The ground-state spin of Mn₆Cr₂ as a singly bridged double cubane

Sites 1, 2, 3, 6, 7, 8 are Mn²⁺ (s = 5/2); sites 4, 5 are Cr³⁺ (s = 3/2). H = Σ J Sᵢ·Sⱼ over 13 bonds (model values, cm⁻¹):
J = 20 on 4–5
J = 8 on 1–4, 2–4, 3–4, 5–6, 5–7, 5–8
J = 6 on 1–2, 1–3, 2–3, 6–7, 6–8, 7–8
Without diagonalizing, which total spin from 0 to 18 has the least energy E(S)? M is the total Sᶻ.

Bounds are rounded outwards (lower ones down, upper ones up). Differences and the percentage come from the printed bounds.

Lieb–Mattis fails on the loop 1–2–3–1, with its 3 antiferromagnetic bonds. A best collinear state turns 2, 3, 5, 6 down and frustrates 1–4, 2–3, 5–6, 7–8, for an energy −450 + 2×135 = −180 and |M| = 0.

S(A) sums the spins on the sites A, and a ⊗ b → c gives the sizes of two spins and of their sum. In a coupled state Sᵢ acts as gᵢS(A) (projection theorem), with g = 1 at first. Joining A to B adds the energy K times the product S(A)·S(B), where K = Σ J gᵢgⱼ over the bonds between them:
  S₂ with S₃, 5/2 ⊗ 5/2 → 1: product (2 − 8.75 − 8.75)/2 = −7.75, K = 6, energy −46.5; g scales by 1/2 and 1/2.
  S₁ with S(2,3), 5/2 ⊗ 1 → 3/2: product (3.75 − 8.75 − 2)/2 = −3.5, K = 2×6×(1/2) = 6, energy −21; g scales by (8.75 − 3.5)/3.75 = 7/5 and −2/5.
  S₇ with S₈, 5/2 ⊗ 5/2 → 1: product (2 − 8.75 − 8.75)/2 = −7.75, K = 6, energy −46.5; g scales by 1/2 and 1/2.
  S₆ with S(7,8), 5/2 ⊗ 1 → 3/2: product (3.75 − 8.75 − 2)/2 = −3.5, K = 2×6×(1/2) = 6, energy −21; g scales by (8.75 − 3.5)/3.75 = 7/5 and −2/5.
  S(1,2,3) with S₅, 3/2 ⊗ 3/2 → 3: product (12 − 3.75 − 3.75)/2 = 2.25, K = 0, energy 0; g scales by 1/2 and 1/2.
  S(1,2,3,5) with S₄, 3 ⊗ 3/2 → 3/2: product (3.75 − 12 − 3.75)/2 = −6, K = 8×(7/10) + 2×8×(−1/10) + 20×(1/2) = 14, energy −84; g scales by (12 − 6)/3.75 = 8/5 and −3/5.
  S(1…5) with S(6,7,8), 3/2 ⊗ 3/2 → 0: product (0 − 3.75 − 3.75)/2 = −3.75, K = 8×(4/5)×(7/5) + 2×8×(−1/5)×(4/5) = 6.4, energy −24.
So min E ≤ −2×46.5 − 2×21 − 84 − 24 = −243, with S = 0. A matrix-product state certifies E(0) ≤ −243.23. Any sector with a lower bound above that is out.

Split H − 18M into solvable pieces, whose minima add up to a lower bound. M′ is a piece's own M:
  16 S₄·S₅ is least at 3/2 ⊗ 3/2 → 0: 16×(−3.75) = −60
  2 S₄·S(1,2,3,5) is least at 3/2 ⊗ 9 → 15/2: 2×(−15) = −30; likewise S₅·S(4,6,7,8)
  3 S(1,2,3,4)² − 18M′ is least at spin 2: 3×6 − 18×2 = −18; likewise S(5,6,7,8)²
Bonds in several pieces get their full J: 6 + 2 = 8 on 1–4; 16 + 2×2 = 20 on 4–5 (and bonds equivalent by symmetry). The pieces' fields total 18 on every site. Subtract the squares' s(s+1) terms, 180. The sum is −60 − 2×30 − 2×18 − 180 = −336, so at M = S, E(S) ≥ −336 + 18S. That reaches −243.23 at S ≈ 5.15, and excludes S ≥ 6.

A moment bound minimizes ⟨H⟩ requiring only ⟨O†O⟩ ≥ 0 for spin polynomials O of a given degree (at degree 3, scalars and vectors on connected sites), and that S² acts as S(S+1) in the moments used. Optimality adds two facts about a sector's lowest state: ⟨[H, Sᵢ·Sⱼ×Sₖ]⟩ = 0, and ⟨[O, [H, O]]⟩ ≥ 0 for O = Σ c Sᵢ·Sⱼ. Certified bounds on E(S) (costs are for S = 0), with a dash where one wasn't run:
S | multiplets | degree 1 (5 moments, <0.1 s) ≥ | degree 2 (37, <0.1 s) ≥ | + optimality (37, 0.1 s) ≥ | + degree 3 (111, 0.5 s) ≥ | trial ≤
0 | 1476 | −272.51 | −243.31 | −243.31 | −243.28 | −243.23
1 | 4240 | −269.55 | −240.41 | −240.40 | −240.20 | −240.15
2 | 6480 | −263.65 | −234.62 | – | – | –
3 | 7960 | −254.80 | −225.76 | – | – | –
4 | 8584 | −243.00 | −213.66 | – | – | –
5 | 8401 | −228.24 | – | – | – | –
The spins not listed are already excluded.

Degree 1 removes S = 4 and 5; degree 2 removes S = 1, 2 and 3. E(0) is enclosed to 0.05 cm⁻¹ (0.021% of 243.23). So the ground state has S = 0, as the collinear state suggests. The lowest level of another spin lies between −240.2 + 243.23 = 3.03 and −240.15 + 243.28 = 3.13 cm⁻¹ higher.

Uncertified, symmetrized ⟨Sᵢ·Sⱼ⟩ at S = 0 in the last relaxation (trial state in brackets), for one bond of each symmetry class: −3.80 (−3.75) on 1–2, −0.91 (−0.96) on 1–4, −3.13 (−3.11) on 4–5.